Interstitial ordering on the simple cubic lattice, with a hard core, V₂, V₃ and V₅

The infinite simple cubic lattice consists of the integer points (x, y, z), with metric R² = x² + y² + z². Each site has an occupation n = 0 or 1, and H = Σ V nᵢnⱼ, counting each pair once, with couplings labelled by symmetry class. No two particles may form a pair of class 1. The particles model guest atoms in the large cages of a perovskite framework, ignoring any lower symmetry of the host.

class | R² | example | pairs per site
1 | 1 | (0,0,0) to (1,0,0) | 3
2 | 2 | (0,0,0) to (1,1,0) | 6
3 | 3 | (0,0,0) to (1,1,1) | 4
5 | 5 | (0,0,0) to (2,1,0) | 12

Bound the least energy per site E₀ at each filling θ from 0 to 1/3, for (V₂, V₃, V₅) = (10, 8, −1) and (8, 5, −1).

With spatial averages θ = ⟨n⟩ and P = ⟨nᵢnⱼ⟩, the energy per site is E = 6V₂P₂ + 4V₃P₃ + 12V₅P₅. An inequality that holds in every state of a small cluster can be averaged over all the cluster's symmetry images. That makes it a linear constraint on these moments in any configuration, periodic or not. Below, a, b, c, … are the values on a cluster's sites, in order, and brackets give the classes of their pairs. Coexisting domains of two structures attain the chord between their points (θ, E). Kanamori's method proves a chord to be E₀ by writing E minus the chord as a sum of nonnegative terms.

For (10, 8, −1), E = 60P₂ + 32P₃ − 12P₅. A search of periodic cells suggests these structures, with moments (θ, P₂, P₃, P₅):
I: the empty lattice; (0, 0, 0, 0); E = 0
II: particles only at (0,0,0), with periods (2,0,0), (1,2,0), (1,0,2) (8-site cell); (1/8, 0, 0, 1/24); E = −1/2
III: particles only where 2x + 2y + z ≡ 0 mod 4 (4-site cell); (1/4, 1/12, 0, 1/12); E = 4
IV: particles only where x + y − z ≡ 0 mod 3 (3-site cell); (1/3, 1/6, 1/12, 1/6); E = 32/3

On the 5-site cluster a (−1,0,0), b (0,0,0), c (1,0,0), d (0,2,0), e (0,0,1) [ab, bc, be excluded; ae, ce in class 2; ac, bd in a further class 4, with R² = 4; ad, cd, de in 5], the integer N = a+b+c−d+e has ⟨N⟩ = 3θ and ⟨N²⟩ = 5θ + 4P₂ − 6P₅, so N(N−1) ≥ 0 gives L₁ = θ + 2P₂ − 3P₅ ≥ 0.
Chord I–II is exact, as E + 4θ = 4L₁ + 52P₂ + 32P₃ ≥ 0.
On the cube a (0,0,0), b (1,0,0), c (0,1,0), d (1,1,0), e (0,0,1), f (1,0,1), g (0,1,1), k (1,1,1) [ab, ac, ae, bd, bf, cd, cg, dk, ef, eg, fk, gk excluded; ad, af, ag, bc, be, bk, ce, ck, df, dg, ek, fg in 2; ak, bg, cf, de in 3], N = a+b+c+d+e+f+g+k has ⟨N⟩ = 8θ and ⟨N²⟩ = 8θ + 24P₂ + 8P₃, so (N−1)(N−2) ≥ 0 gives L₂ = 1 − 8θ + 12P₂ + 4P₃ ≥ 0.
On a (0,0,−1), b (1,0,−1), c (0,−1,0), d (1,−1,0), e (−1,0,0), f (0,0,0), g (1,0,0), k (2,0,0), l (0,1,0), m (1,1,0), o (0,0,1), p (1,0,1), add these lines, whose means follow the arrows:
  3(e + k) → 6θ
  ac + al + bd + bm + co + dp + lo + mp − (ae + bk + ce + dk + el + eo + km + kp) → 0, in class 2
  2(ad + am + bc + bl + cp + do + lp + mo) → 16P₃
  −2(ak + be + ck + de + em + ep + kl + ko) → −16P₅
  ao + bp + cl + dm − 2(eg + fk) → 0, in class 4
Over 388 allowed states the least sum is 0, so L₃ = 3θ + 8P₃ − 8P₅ ≥ 0.
On a cluster of 17 sites, optimized weights (not listed), checked on all 2,174 allowed states, give L₄ = 33θ − 9P₂ + 80P₃ − 85P₅ ≥ 0.
Chord II–III is not proved: E − (36θ − 66/13) = (66/13)L₂ + (16/39)L₃ + (4/39)L₄ + (8/39)P₃ ≥ 0 falls 1/13 short, at moments (2/13, 1/52, 0, 3/52) for which no structure was found.
On the sites of L₂, N = a+b+c+d+e+f+g+k has ⟨N⟩ = 8θ and ⟨N²⟩ = 8θ + 24P₂ + 8P₃, so (N−2)(N−3) ≥ 0 gives L₅ = 3 − 16θ + 12P₂ + 4P₃ ≥ 0.
On a (0,0,0), b (1,0,0), c (2,0,0), d (0,1,0), e (1,1,0), f (0,0,1), g (1,0,1), k (0,1,1), l (1,1,1), add:
  −4(a + e + g + k) − 6(b + l) → −28θ
  6bl + 2(ae + ag + ak + eg + ek + gk) → 18P₂
  6cl + 4(al + bk) + dg + ef → 16P₃
  −3(cd + cf) → −6P₅
Over 61 allowed states the least sum is −6, so L₆ = 3 − 14θ + 9P₂ + 8P₃ − 3P₅ ≥ 0.
On a (0,0,0), b (1,0,0), c (2,0,0), d (0,1,0), e (1,1,0), f (0,0,1), g (1,0,1), k (0,1,1), l (1,1,1), m (2,1,1), add:
  −4(a + e + g + k) − 6(b + l) → −28θ
  6bl + 3(cm + df) + 2(ae + ag + ak + eg + ek + gk) → 24P₂
  4(al + bk) + 3(bm + cl) + dg + ef → 16P₃
  −3(cd + cf + dm + fm) → −12P₅
Over 108 allowed states the least sum is −6, so L₇ = 3 − 14θ + 12P₂ + 8P₃ − 6P₅ ≥ 0.
Chord III–IV is exact, as E − (80θ − 16) = (8/3)L₅ + (4/3)L₆ + (4/3)L₇ ≥ 0.

A linear program at fixed θ also bounds E₀, starting from the range that the one-site moment leaves each term alone (Fréchet's inequalities). The table gives its bound at the θ of II, III and IV as larger clusters are admitted, and the worst gap there, relative to |E| = 32/3 of IV.

θ | 1/8 | 1/4 | 1/3 | gap
each term alone (Fréchet) | −3/2 | −3 | −4 | 138%
plus L on ≤ 5 sites | −1/2 | −1 | −4/3 | 113%
plus L on ≤ 8 sites | −1/2 | 10/3 | 79/9 | 18%
plus L on ≤ 9 sites | −1/2 | 64/17 | 532/51 | 2.2%
plus L on ≤ 10 sites | −1/2 | 4 | 32/3 | 0
plus L on ≤ 12 sites | −1/2 | 4 | 32/3 | 0
plus L on ≤ 17 sites | −1/2 | 4 | 32/3 | 0

For (8, 5, −1), E = 48P₂ + 20P₃ − 12P₅. The candidates are:
I: θ = 0, E = 0
II: θ = 1/8, E = −1/2
V: particles only at (0,0,0), (2,1,0), (1,2,0), (1,0,1), (3,1,1), (0,2,1), (1,1,2), (0,1,3), with periods (2,2,2), (2,−2,2), (−2,2,2) (32-site cell); (1/4, 1/16, 1/16, 1/8); E = 11/4
IV: θ = 1/3, E = 23/3

Chord I–II is exact, as E + 4θ = 4L₁ + 40P₂ + 20P₃ ≥ 0.
On a cluster of 20 sites, optimized weights (not listed), checked on all 8,081 allowed states, give L₈ = 11θ + 8P₂ + 12P₃ − 32P₅ ≥ 0.
Chord II–V is not proved: E − (26θ − 49/13) = (49/13)L₂ + (12/1573)L₄ + (558/1573)L₈ + (8/143)P₃ ≥ 0 falls 1/52 short, at moments (2/13, 1/52, 0, 3/52) for which no structure was found.
On a (−1,−1,0), b (0,0,0), c (1,0,0), d (0,1,0) [bc, bd excluded; ab, cd in 2; ac, ad in 5], N = b+c+d−a has ⟨N⟩ = 2θ and ⟨N²⟩ = 4θ − 4P₅, so N(N−1) ≥ 0 gives L₉ = θ − 2P₅ ≥ 0.
Chord V–IV is exact, as E − (59θ − 12) = 3L₅ + L₇ + 3L₉ ≥ 0.
At θ = 1/3 the linear program's bound, with Fréchet's inequalities always kept, drops from 23/3 to 23/4 without L₅ and 67/9 without L₉. No other single L matters there.

The searches whose results were kept took 2 s.